The order of the levels of the logarithmic potential for strangeonium

In the continuum in three dimensions, H = −2∇² + V(r), in GeV and GeV⁻¹, for two quarks of mass 0.5, with V(r) = 0.75 ln r. A level's label starts with its number of radial nodes plus one. In what order do the lowest levels come, and how short a proof does each step have?

Bounds are rounded outwards (lower ones down, upper ones up), and each staircase's heights away from the curve that it bounds, sometimes with an extra margin. Gaps between levels come from the printed numbers.

At a fixed energy ε, w = √r times the radial function obeys w″ = Qw in the variable ln r, with Q = (ℓ + ½)² + 0.5r²(V − ε). By Sturm's theorem its zeros count the sector's levels below ε, and raising Q can only remove zeros. So a staircase above Q can prove that one level is below ε, and a staircase below Q that the next is above. The table lists consecutive levels from a validated integration, with the running number of states, not counting spin. It then gives the uncertified kinetic energy, the gap to the next level, between the middles of their intervals and relative to the lower one's kinetic energy, a separating ε, and the fewest steps found for the two staircases, with at most 60 each and round radii.

level | E between | states | ⟨T⟩ | gap | ε | steps
1s | 1.1510 and 1.1511 | 1 | 0.375 | 119% | 1.4 | 6 + 3
1p | 1.5986 and 1.5987 | 4 | 0.375 | 41% | 1.65 | 14 + 11
2s | 1.7533 and 1.7534 | 5 | 0.375 | 33% | 1.82 | 19 + 5
1d | 1.8777 and 1.8778 | 10 | 0.375 | 28% | 1.93 | 10 + 15
2p | 1.9810 and 1.9811 | 13 | 0.375 | 27% | 2.05 | 14 + 8
1f | 2.08091 and 2.08092 | 20 | 0.375 | 1.1% | – | none found
3s | 2.08502 and 2.08503 | 21 | 0.375 | 20% | 2.12 | 44 + 15
2d | 2.1583 and 2.1584 | 26 | 0.375 | 21% | 2.2 | 18 + 27
3p | 2.2360 and 2.2361 | 29 | 0.375 | – | – | –

Two of these pairs of staircases are written out below. On a step of height ±k², let a be k times its length in ln r. Then y = w′/w becomes k(y + k tanh a)/(k + y tanh a) for +k², and k(y − k tan a)/(k + y tan a) for −k². A finite first step starts w at y = k, and the last step adds a zero if it's entered with y < −k. A wall is an infinitely high step, which starts w at zero or ends the count. Each row gives the radius where a step ends, its height (proved in interval arithmetic), a, the new y and the zeros so far. The proof itself uses unrounded a and y.

For 1p < 1.65, Q = 0.075(30 − 11r² + 5r² ln r), and a staircase above Q must give at least one zero:
r | height | a | y | zeros
1.3 | 2.26 | – | 1.503 | 0
1.9 | 1.03 | 0.3851 | 1.215 | 0
2.4 | 0.15 | 0.09048 | 0.9742 | 0
2.9 | −0.61 | 0.1478 | 0.7236 | 0
3.4 | −1.33 | 0.1834 | 0.4565 | 0
3.9 | −1.98 | 0.1931 | 0.1706 | 0
4.5 | −2.53 | 0.2276 | −0.1931 | 0
6.4 | −3.02 | 0.6121 | −1.533 | 0
7.4 | −1.82 | 0.1959 | −2.324 | 0
8.4 | 0.36 | 0.07605 | −3.228 | 0
9.6 | 4.39 | 0.2798 | −4.580 | 0
11.5 | 14.27 | 0.6822 | −8.325 | 0
16 | 57.22 | 2.498 | 10.05 | 1
∞ | wall | – | – | 1

For 2s > 1.65, Q = 0.025(10 − 33r² + 15r² ln r), and a staircase below Q must give at most one zero:
r | height | a | y | zeros
0.32 | 0.12 | – | 0.3464 | 0
0.65 | −0.17 | 0.2922 | 0.1775 | 0
0.97 | −0.54 | 0.2942 | −0.04203 | 0
1.35 | −1.05 | 0.3387 | −0.4089 | 0
1.8 | −1.71 | 0.3762 | −1.056 | 0
2.5 | −2.76 | 0.5458 | −3.363 | 0
7.8 | −5.37 | 2.637 | −1.155 | 1
9.3 | −3.08 | 0.3087 | −2.171 | 1
11.5 | 1.22 | 0.2345 | −3.502 | 1
22.5 | 12.26 | 2.350 | −3.524 | 1
∞ | 173.67 | – | k ≈ 13.18 | 1

For 2s < 1.82, Q = 0.25 − 0.91r² + 0.375r² ln r, and a staircase above Q must give at least two zeros:
r | height | a | y | zeros
0.4 | 0.26 | – | 0.5099 | 0
0.71 | 0.05 | 0.1283 | 0.4171 | 0
0.94 | −0.27 | 0.1458 | 0.3048 | 0
1.2 | −0.57 | 0.1844 | 0.1526 | 0
1.45 | −0.96 | 0.1854 | −0.03034 | 0
1.7 | −1.37 | 0.1862 | −0.2520 | 0
2 | −1.8 | 0.2180 | −0.5732 | 0
2.3 | −2.35 | 0.2143 | −0.9870 | 0
2.75 | −2.91 | 0.3048 | −1.863 | 0
4.8 | −3.76 | 1.080 | 6.882 | 1
5.7 | −7.16 | 0.4598 | 2.444 | 1
8 | −8.08 | 0.9635 | −0.7362 | 1
9.1 | −6.53 | 0.3292 | −1.785 | 1
10 | −4.4 | 0.1978 | −2.659 | 1
11 | −1.05 | 0.09766 | −3.700 | 1
12.5 | 6.06 | 0.3147 | −5.443 | 1
14.5 | 19.77 | 0.6599 | −9.829 | 1
19.5 | 77.79 | 2.613 | 10.77 | 2
∞ | wall | – | – | 2

For 1d > 1.82, Q = 6.25 − 0.91r² + 0.375r² ln r, and a staircase below Q must give no zeros:
r | height | a | y | zeros
3.1 | 1.58 | – | 1.257 | 0
4.5 | −0.76 | 0.3249 | 0.6484 | 0
9.9 | −2.6 | 1.271 | −1.987 | 0
12.5 | 1.31 | 0.2669 | −3.084 | 0
∞ | 12.05 | – | k ≈ 3.471 | 0